A Landau-level droplet of ten bosons at L = 44 with Gaussian repulsion: bounds from smaller clusters

Ten bosons in the plane are restricted to one Landau level, with orbitals of angular momentum 0, 1, 2, … and total angular momentum L = 44, which leaves 29,292 states. A pair of relative angular momentum m (even) has the energy V_m = (1/2)^m, as for a Gaussian potential in the lowest level. Bound the least interaction energy E.

Bounds are rounded outwards (lower ones down, upper ones up), the certificate's constant down, and the first term of each S(x) up. Gaps come from the printed numbers.

The energy is Σ V_m n_m, where n_m ≥ 0 is the mean number of pairs with that m, so conditions on the n_m bound it from below. The m of the 45 pairs sum to 10/2 times the part of L that isn't in the centre of mass, so Σ m n_m ≤ 10·44/2 = 220, a mean m ≤ 44/9. The optimum, on the convex hull of V_m, is n₄ = 25 and n₆ = 20, with V₄ = 1/16 and V₆ = 1/64, so E ≥ 25·(1/16) + 20·(1/64) → 1.87.

The guiding-centre structure factor at wave number √x is a mean square. Averaged over directions, that says S(x) = 5 exp(x/2) + Σ n_m L_m(x) ≥ 0, with Laguerre's L_m. With the first term rounded up, that optimum has S(0.7) ≈ 7.1 + 25·(−0.5487) + 20·(−0.5265) ≈ −17.1. Imposing it at 19 points up to x = 5 gives 7.57, at n₀ ≈ 2.06, n₂ ≈ 21.26, n₆ ≈ 12.62, n₁₀ ≈ 3.51 and n₁₂ ≈ 5.56 (rounded afterwards). The rounded certificate is V_m ≥ 0.4723 − 0.0434 m + 0.434 L_m(0.7) + 0.0345 L_m(0.8) + 0.0587 L_m(2) for m = 0, 2, …, 44, so E ≥ 45·0.4723 − 0.0434·220 − 0.434·7.1 − 0.0345·7.46 − 0.0587·13.6 ≥ 7.56. The unrounded certificate, which isn't printed, proves the stronger 7.57.

Clusters give another bound. Let e_k(M) be the least energy of k particles with angular momentum M. Any k of the ten have the same energy per pair as the whole, and a mean internal M ≤ 44(k − 1)/9, so the lower convex hull of e_k over all M ≤ 44 bounds that energy. Only M near the mean are listed, but the hull also takes in the others, bounded by diagonalization or by the hull for k − 1.
k = 3, mean M ≤ 88/9: for M = 5 to 14, e₃ ≥ 1.1367, 0.5093, 0.5093, 0.4545, 0.2174, 0.2174, 0.2174, 0.0867, 0.0867, 0.0867. The hull rests on M = 9 and 12, so E ≥ (45/3)·[(20/27)·0.2174 + (7/27)·0.0867] ≥ 2.75.
k = 4, mean M ≤ 44/3: for M = 10 to 19, e₄ ≥ 1.5104, 1.3657, 0.7952, 0.7952, 0.7543, 0.6461, 0.4483, 0.4483, 0.425, 0.425. The hull rests on M = 12 and 16, so E ≥ (45/6)·[(1/3)·0.7952 + (2/3)·0.4483] ≥ 4.22.
k = 5, mean M ≤ 176/9: for M = 15 to 24, e₅ ≥ 1.9481, 1.891, 1.864, 1.753, 1.6504, 1.1015, 1.1015, 1.067, 0.9872, 0.8513. The hull rests on M = 15 and 20, so E ≥ (45/10)·[(4/45)·1.9481 + (41/45)·1.1015] ≥ 5.29.

From above, the best single configuration, in the orbitals 0² 2¹ 6⁷ (exponents are occupations), has n₀, n₂, …, n₁₄ ≈ 8.71, 11.02, 10.90, 3.36, 3.68, 2.58, 4.74, 0 and, from all its unrounded n_m, E ≤ 12.22. Diagonalization gives 4.63, 14.44, 8.48, 5.56, 4.04, 3.80, 2.53, 0.95 and E ≤ 8.88.
bound | largest matrix | E ≥ | gap/8.88 | time
pairs | 1 | 1.87 | 79% | –
pairs and S(x) | 1 | 7.57 | 15% | 20 ms
k = 3 | 24 | 2.75 | 69% | 7 ms
k = 4 | 108 | 4.22 | 52% | 20 ms
k = 5 | 603 | 5.29 | 40% | 0.2 s

For L = 41 to 46, the best of these methods, rerun at each L, put E in [8.23, 9.76], [8.00, 9.33], [7.79, 9.17], [7.57, 8.88], [7.35, 8.58], [7.14, 8.48].